Glauber dynamics of the Ising ferromagnet in a field on the star lattice 3.12.12

Every site of the star lattice 3.12.12 (each site has 2 triangle bonds and 1 linking bond) has a spin + or −. A configuration's weight has a factor 5/3 per triangle bond with equal spins, 3/2 per linking bond with equal spins and 3 per +. At rate 1 each site is redrawn given the rest. Bound the generator's least nonzero decay rate Δ, for all large periodic systems whose sides are multiples of 6 cells.

All bounds and ranges are rounded outwards (lower limits down, upper ones up). The percentage width comes from the printed bounds.

Dobrushin's bound. A one-site difference between two coupled copies heals at rate 1. It spreads to a neighbour no faster than its influence, the total variation by which it changes that neighbour's law. So Δ ≥ 1 − Σ influence. Throughout, outside neighbours are treated as independent, even if shared or adjacent, which only adds cases. A site's law, as one neighbour (the partner) changes, with one row for each value of its odds:
other neighbours | odds +:− without the partner | P(+) if the partner is +, − | influence
triangle bond:
triangle +, linking + | 15:2 | 25/27, 9/11 | 32/297
triangle +, linking − | 10:3 | 50/59, 2/3 | 32/177
triangle −, linking + | 27:10 | 9/11, 81/131 | 288/1441
triangle −, linking − | 6:5 | 2/3, 18/43 | 32/129
linking bond:
triangle ++ | 25:3 | 25/27, 50/59 | 125/1593
triangle +− | 3:1 | 9/11, 2/3 | 5/33
triangle −− | 27:25 | 81/131, 18/43 | 1125/5633
With the largest influences rounded up, 1 − (2·32/129 + 1·0.1998) gives Δ ≥ 0.304.

Pairs. Minus the generator is a sum H of projectors hₓ = 1 − (conditional average over site x), which commute unless adjacent, so H² ≥ H + Σ{h,h′} over bonds. Also {h,h′} ≥ −c(h + h′), with c the two sites' maximal correlation given the rest. The largest distinct values:
bond | their odds without each other | joint weights | c²
triangle | 6:5, 6:5 | [[36,18], [18,25]] | 576²/(54·43·54·43) = 1024/16641
linking | 27:25, 27:25 | [[729,450], [450,625]] | 253125²/(1179·1075·1179·1075) = 0.0399
So the largest c on each bond equals the largest influence, and this gains nothing on Dobrushin.

The coefficient of h may depend on the other sites, which h leaves alone. An exact check shows {h,h′} + ah + a′h′ ≥ 0 with these a, listed by the site's odds without its partner, for partner +, −:
linking bond: 25:3 → 0.11, 0.02; 27:25 → 0.35, 0.08; 3:1 → 0.2, 0.05
triangle bond: 15:2 → 0.19, 0.01; 27:10 → 0.28, 0.07; 10:3 → 0.24, 0.07; 6:5 → 0.36, 0.2
Over its bonds, a site's a add up to 0.11 + 2·0.19 = 0.49 amid triangle ++, linking +; 0.02 + 2·0.24 = 0.5 amid triangle ++, linking −; 0.2 + 0.01 + 0.28 = 0.49 amid triangle +−, linking +; 0.05 + 0.07 + 0.36 = 0.48 amid triangle +−, linking −; 0.35 + 2·0.07 = 0.49 amid triangle −−, linking +; 0.08 + 2·0.2 = 0.48 amid triangle −−, linking −. The largest possible sum is 0.5, so Δ ≥ 0.5.

Clusters. A semidefinite program shares the products in H² among the bonds and the connected sets of k sites, so that each set's Σb{h,h′} + Σah is ≥ 0 for every boundary. Then Δ ≥ 1 − Σa, summed over the sets that contain a site.
k | shapes | boundary cases | Δ ≥ (each a constant) | Δ ≥ (each a depends on the neighbours) | unknowns in the latter | seconds
2 | 2 | 16 | 0.304 | 0.524 | 14 | 0.01
3 | 2 | 44 | 0.404 | 0.572 | 46 | 0.05
4 | 3 | 82 | 0.471 | 0.619 | 76 | 0.4
5 | 3 | 148 | 0.509 | 0.622 | 125 | 5
Without the positive products of non-neighbours, k = 5 gives 0.560.

Upper bound. Δ ≤ ⟨H²⟩/⟨H⟩ for any test function. Take Σεₓuₓ, with u = 1, −1 on +, − and ε of one sign. With dₓ = hₓuₓ, the ratio is 1 + 2Σ_bonds Re(ε*ε′)⟨dd′⟩/Σ_sites |ε|²⟨d²⟩. Each average lies between its extremes over all boundary conditions of a surrounding patch:
patch | ⟨d²⟩ | ⟨dd′⟩ triangle | ⟨dd′⟩ linking | Δ ≤
6 sites (0.01 s) | 0.364 to 0.474 | −0.076 to −0.0484 | −0.0507 to −0.0341 | 0.724
10 sites (0.02 s) | 0.371 to 0.395 | −0.0561 to −0.05 | −0.0403 to −0.0352 | 0.658
14 sites (0.04 s) | 0.373 to 0.379 | −0.0524 to −0.0504 | −0.0382 to −0.0354 | 0.641
20 sites (0.5 s) | 0.373 to 0.376 | −0.0513 to −0.0505 | −0.0361 to −0.0356 | 0.637
Per cell, the last is 1 + (−12·0.0505 − 6·0.0356)/(6·0.376). So 0.622 ≤ Δ ≤ 0.637, a width of 2.4% of the upper bound.